Temple and Schur bounds for Fe₄ as a butterfly

All 4 sites are Fe³⁺ (s = 5/2). H = Σ J Sᵢ·Sⱼ over 5 bonds (model values, cm⁻¹):
J = 20 on 1–2
J = 12 on 1–4, 2–4
J = 10 on 1–3, 2–3
Bound E(S), the lowest energy of total spin S, and find the ground state's spin.

Bounds are rounded outwards (lower ones down, upper ones up), and the squared elements w and the terms of Schur's sum are rounded up. Errors and differences come from the printed numbers.

With S(…) summing spins, H is H₀ = 20 S₁·S₂ + 10 S(1,2)·S(3,4) plus V = 2 S₁·S₄ + 2 S₂·S₄. If S(1,2) and S(3,4) have spins a and b, H₀ has Kambe's levels ε = 5 a(a+1) − 5 b(b+1) + 5 S(S+1) − 175. Piece by piece,
  2 S₄·S(1,2) ≥ −2×(5/2)×(5 + 1) = −30
So V ≥ −30.

By Weyl, a sector's nth level is at least its nth ε − 30; ρ is this bound for n = 2. Its first Kambe state has ⟨H⟩ = η ≥ E, where each bond of V adds J × projection factors × the dot product of the groups it joins. V's squared elements w to other states follow from 6j symbols, and only nonzero ones are listed. Temple gives E ≥ η − Σw/(ρ − η) if η < ρ. The Schur complement gives E ≥ L if L < ρ and Σ w/(ε − 30 − L) ≤ η − L.

S = 2, 21 multiplets: (a, b) = (3, 5) at ε = −235, (2, 4) at −215, (1, 3) at −195, (4, 5) at −195, …
  η = −235 + 2×(1/2)×(1/2)×(−18) + 2×(1/2)×(1/2)×(−18) = −253, and ρ = −245.
  To (3, 4) at −185: w = (2 + 2)²×11/24 < 7.334
  Temple: E ≥ −253 − 7.334/8 ≥ −253.917.
  Schur: L = −253.193 works, as 7.334/38.193 ≤ 0.1921 ≤ 0.193.

S = 3, 24 multiplets: (a, b) = (2, 5) at ε = −235, (1, 4) at −205, (3, 5) at −205, (2, 4) at −185, …
  η = −235 + 2×(1/2)×(1/2)×(−12) + 2×(1/2)×(1/2)×(−12) = −247, and ρ = −235.
  To (2, 4) at −185: w = (2 + 2)²×11/24 < 7.334
  Temple: E ≥ −247 − 7.334/12 ≥ −247.612.
  Schur: L = −247.228 works, as 7.334/32.228 ≤ 0.2276 ≤ 0.228.

Diagonalization certifies −253.133595 ≤ E(2) ≤ −253.133594. Errors from that upper end, relative to η − E ≈ −253 + 253.133594 = 0.133594, with Schur and Ritz keeping the lowest Kambe states exactly:
  Weyl: ≥ −265 (8882%)
  Temple: ≥ −253.917 (586%)
  1 to 4 states: ≥ −253.193 (44%), ≤ −253 (100%)
  5 states: ≥ −253.13375 (0.12%), ≤ −253.13301 (0.44%)
  13 states: ≥ −253.133595 (<0.01%), ≤ −253.133592 (<0.01%)
Second-order perturbation theory, −253 − 7.334/50 ≈ −253.147, is too low by 10% of η − E.

For other spins Weyl gives E(1) ≥ −245 from (4, 5), E(4) ≥ −245 from (1, 5), E(0) ≥ −205 from (0, 0), and no less for the rest. So S = 2 is lowest, by between −247.228 + 253.133594 = 5.905594 and −247 + 253.133595 = 6.133595 cm⁻¹.